Bound states of a waveguide dead end with one lead

· A ·
B C D
E · ↓

The lettered columns are 3, 3 and 2 wide, and the rows, from the top, 2, 2 and 2 high. The arrow continues its row or column to infinity. With hard walls, bound the eigenvalues λₙ of −∇² below the continuum.

Bounds are rounded outwards (lower ones down, upper ones up). Gaps and binding energies come from the printed numbers.

The lead is 2 wide, so the continuum's edge is π²/4 = 2.467401. Cutting off the lead and separating these pieces, with Neumann conditions on all sides that aren't entirely wall, can only lower any level that lies below the edge:

piece | size | hard on | levels/π²
AC | 3×4 | bottom, top | 0 + (1/4)² = 1/16; (1/3)² + (1/4)² = 25/144; too high: 0 + (1/2)² = 1/4
BE | 3×4 | left, bottom, top | (1/6)² + (1/4)² = 13/144; too high: (1/6)² + (1/2)² = 5/18
D | 2×2 | right, top | (1/4)² + (1/4)² = 1/8; too high: (1/4)² + (3/4)² = 5/8

With four values below 1/4, at most four levels lie there. Hard walls around AC (3×4, with 25/144) and BE (3×4, with 25/144) prove at least two.

Cut each lead off. A hard wall at the cut raises the levels. A Robin wall with the coefficient κ = √(t − ε), where t is that lead's threshold, can only lower any level that lies below the energy ε. With ε at the edge, finite elements (Lehmann–Goerisch from below, Ritz from above) bracket the count:

lead kept, in widths | Robin levels ≥ | hard levels ≤ | count | time
0 | 1.358, 1.614, 2.183, 3.008 | 1.385, 1.635, 2.975 | 2 to 3 | 0.2 s
1/2 | 1.373, 1.625, 2.309, 3.007 | 1.376, 1.629, 2.581 | 2 to 3 | 0.3 s
3/2 | 1.374, 1.626, 2.357, 2.806 | 1.375, 1.628, 2.414, 3.008 | 3 | 0.3 s

Putting ε at each level gives the lower bounds below, and trial tails that decay at the rate κ give the upper ones. Binding is the edge minus the upper bound.

n | κ | lower | upper | binding/edge | gap/binding
1 | 1.045 | 1.37480 | 1.37484 | 44.3% | 0.0037%
2 | 0.9166 | 1.62695 | 1.62697 | 34.1% | 0.0024%
3 | 0.2989 | 2.37797 | 2.37802 | 3.62% | 0.056%

So exactly three levels lie below the edge. The maps give the trial probabilities in percent (uncertified), with the sign of ψ, or ± where both signs matter.

n = 1, with under 1% in the lead:
 · 24  ·
17 48  3
 8  ·  ·

n = 2, with under 1% in the lead:
  · −10   ·
+40 −14  −2
+34   ·   ·

n = 3, with 41% in the lead:
  ·  −6   ·
 ±1 ±10 +41
 +1   ·   ·